Four particles on a line with contact forces, of masses 3, 3, 1 and 3

In the 1D continuum (ħ = 1), four particles with masses 3, 3, 1 and 3 have
H = p₁²/6 + p₂²/6 + p₃²/2 + p₄²/6 + δ(x₁₂) − 3δ(x₁₃) − 6δ(x₁₄) − 3δ(x₂₃) − 6δ(x₂₄) − 4δ(x₃₄).
E is the bottom of the spectrum at zero total momentum, with no exchange symmetry imposed. Here xᵢⱼ = xᵢ − xⱼ.

Final and intermediate bounds are rounded outwards (lower ones down, upper ones up). Percentage gaps come from the printed bounds.

1. Pairs. If the momentum k is conjugate to a separation x, the lowest level of ak² − gδ(x) is −g²/(4a). A sum of such terms is at least the sum of their minima, and repulsions can be dropped. If each particle splits its kinetic energy equally among its attractive pairs, they get a = 1/4, 5/36, 1/4, 5/36, 2/9, and E ≥ −(2·9/(1/4) + 2·36/(5/36) + 16/(2/9))/4 = −165.6.

2. Local energy. The kinks of ψ = exp(−(3/4)(−2|x₁₂| + 3|x₁₃| + 12|x₁₄| + 3|x₂₃| + 12|x₂₄| + 4|x₃₄|)) cancel every δ. With the particles in a given order, ψ decays along each gap at a rate that sums the coefficients across it. Let Q = Σ (change of rate at a particle)²/(its mass). With rates in units of 3/4, Hψ/ψ = −(9/32)Q. Up to symmetry the orders are
1234: rates 13, 30, 28; Q = 13²/3 + 17²/3 + 2² + 28²/3 = 418
1243: rates 13, 30, 10; Q = 13²/3 + 17²/3 + 20²/3 + 10² = 386
1324: rates 13, 17, 28; Q = 13²/3 + 4² + 11²/3 + 28²/3 = 374
1342: rates 13, 17, 13; Q = 13²/3 + 4² + 4²/3 + 13²/3 = 134
1423: rates 13, 17, 10; Q = 13²/3 + 4²/3 + 7²/3 + 10² = 178
3124: rates 10, 17, 28; Q = 10² + 7²/3 + 11²/3 + 28²/3 = 418
By Barta's inequality a worst order, 1234, gives E ≥ −(9/32)·418 = −1881/16 ≥ −117.57.

3. The same ψ as a trial state. An order's weight is its relative multiplicity (1 unless marked) over the product of its rates:
Σ weights = 1/10920 + 1/3900 + 1/6188 + 1/2873 + 1/2210 + 1/4760 ≤ 0.0015203,
Σ weights·Q = 418/10920 + 386/3900 + 374/6188 + 134/2873 + 178/2210 + 418/4760 ≥ 0.41269,
so E ≤ −(9/32)·0.41269/0.0015203 ≤ −76.34.

Result: −117.57 ≤ E ≤ −76.34. Relative to the trial state's total binding, 76.34, the gaps are 117% (equal shares) and 54.0% (local energy). Orders equivalent to 1234 hold 6.0% of ψ², and those equivalent to 1423, with the largest weight, hold 29.8%.

The same argument bounds each pair of fragments. Their largest Q (0 for one without attraction) add up to one of these values, each shown for one split:
234 and 1: 15²/3 + 1² + 16²/3 = 484/3
124 and 3: 10²/3 + 14²/3 + 24²/3 = 872/3
123 and 4: 1²/3 + 5²/3 + 6² = 134/3
34 and 12: 4² + 4²/3 = 64/3
24 and 13: 12²/3 + 12²/3 + 3²/3 + 3² = 108
So the break-up threshold is at least −(9/32)·(872/3) = −81.75, which is too low for −76.34 to prove binding.

Second case. Four particles with masses 3, 3, 1 and 3 have
H = p₁²/6 + p₂²/6 + p₃²/2 + p₄²/6 − 4δ(x₁₂) − δ(x₁₃) − 6δ(x₁₄) − δ(x₂₃) − 6δ(x₂₄) + δ(x₃₄).

1. Pairs. If each particle splits its kinetic energy equally among its attractive pairs, they get a = 1/9, 11/36, 5/36, 11/36, 5/36, and E ≥ −(16/(1/9) + 2/(11/36) + 2·36/(5/36))/4 = −9198/55 ≥ −167.3.

2. Local energy. The kinks of ψ = exp(−(3/4)(8|x₁₂| + |x₁₃| + 12|x₁₄| + |x₂₃| + 12|x₂₄| − |x₃₄|)) cancel every δ. With rates in units of 3/4, Hψ/ψ = −(9/32)Q. Up to symmetry the orders are
1234: rates 21, 26, 23; Q = 21²/3 + 5²/3 + 3² + 23²/3 = 1022/3
1243: rates 21, 26, 1; Q = 21²/3 + 5²/3 + 25²/3 + 1² = 1094/3
1324: rates 21, 20, 23; Q = 21²/3 + 1² + 3²/3 + 23²/3 = 982/3
1342: rates 21, 20, 21; Q = 21²/3 + 1² + 1²/3 + 21²/3 = 886/3
1423: rates 21, 20, 1; Q = 21²/3 + 1²/3 + 19²/3 + 1² = 806/3
3124: rates 1, 20, 23; Q = 1² + 19²/3 + 3²/3 + 23²/3 = 902/3
By Barta's inequality the worst order, 1243, gives E ≥ −(9/32)·(1094/3) = −1641/16 ≥ −102.6.

3. The same ψ as a trial state.
Σ weights = 1/12558 + 1/546 + 1/9660 + 1/8820 + 1/420 + 1/460 ≤ 0.0066829,
Σ weights·Q = (1022/3)/12558 + (1094/3)/546 + (982/3)/9660 + (886/3)/8820 + (806/3)/420 + (902/3)/460 ≥ 2.0556,
so E ≤ −(9/32)·2.0556/0.0066829 ≤ −86.5.

Result: −102.6 ≤ E ≤ −86.5. Relative to the trial state's total binding, 86.5, the gaps are 93.4% (equal shares) and 18.6% (local energy). Orders equivalent to 1243 hold 27.4% of ψ², and those equivalent to 1423, with the largest weight, hold 35.6%.

The same argument bounds each pair of fragments. Their largest Q (0 for one without attraction) add up to one of these values, each shown for one split:
234 and 1: 13²/3 + 13²/3 = 338/3
124 and 3: 20²/3 + 4²/3 + 24²/3 = 992/3
123 and 4: 9²/3 + 9²/3 = 54
34 and 12: 8²/3 + 8²/3 = 128/3
24 and 13: 12²/3 + 12²/3 + 1²/3 + 1² = 292/3
So the break-up threshold is at least −(9/32)·(992/3) = −93, which is too low for −86.5 to prove binding.

Third case. Four particles with masses 3, 3, 1 and 3 have
H = p₁²/6 + p₂²/6 + p₃²/2 + p₄²/6 − 2δ(x₁₂) − δ(x₁₄) − δ(x₂₄) − δ(x₃₄).

1. Pairs. If each particle splits its kinetic energy equally among its attractive pairs, they get a = 1/6, 5/36, 5/36, 5/9, and E ≥ −(4/(1/6) + 2/(5/36) + 1/(5/9))/4 = −10.05.

2. Local energy. The kinks of ψ = exp(−(3/4)(4|x₁₂| + 2|x₁₄| + 2|x₂₄| + |x₃₄|)) cancel every δ. With rates in units of 3/4, Hψ/ψ = −(9/32)Q. Up to symmetry the orders are
1234: rates 6, 4, 5; Q = 6²/3 + 2²/3 + 1² + 5²/3 = 68/3
1243: rates 6, 4, 1; Q = 6²/3 + 2²/3 + 3²/3 + 1² = 52/3
1324: rates 6, 7, 5; Q = 6²/3 + 1² + 2²/3 + 5²/3 = 68/3
1342: rates 6, 7, 6; Q = 6²/3 + 1² + 1²/3 + 6²/3 = 76/3
1423: rates 6, 7, 1; Q = 6²/3 + 1²/3 + 6²/3 + 1² = 76/3
3124: rates 1, 7, 5; Q = 1² + 6²/3 + 2²/3 + 5²/3 = 68/3
By Barta's inequality a worst order, 1342, gives E ≥ −(9/32)·(76/3) = −7.125.

3. The same ψ as a trial state.
Σ weights = 1/120 + 1/24 + 1/210 + 1/252 + 1/42 + 1/35 = 1/9 ≤ 0.11112,
Σ weights·Q = (68/3)/120 + (52/3)/24 + (68/3)/210 + (76/3)/252 + (76/3)/42 + (68/3)/35 = 64/27 ≥ 2.3703,
so E ≤ −(9/32)·2.3703/0.11112 ≤ −5.999.

Result: −7.125 ≤ E ≤ −5.999. Relative to the trial state's total binding, 5.999, the gaps are 67.5% (equal shares) and 18.8% (local energy). Orders equivalent to 1342 hold 3.6% of ψ², and those equivalent to 1243, with the largest weight, hold 37.5%.

The same argument bounds each pair of fragments. Their largest Q add up to one of these values, each shown for one split:
234 and 1: 2²/3 + 1² + 3²/3 = 16/3
124 and 3: 6²/3 + 6²/3 = 24
123 and 4: 4²/3 + 4²/3 = 32/3
34 and 12: 1² + 1²/3 + 4²/3 + 4²/3 = 12
24 and 13: 2²/3 + 2²/3 = 8/3
So the break-up threshold is at least −(9/32)·24 = −6.75, which is too low for −5.999 to prove binding.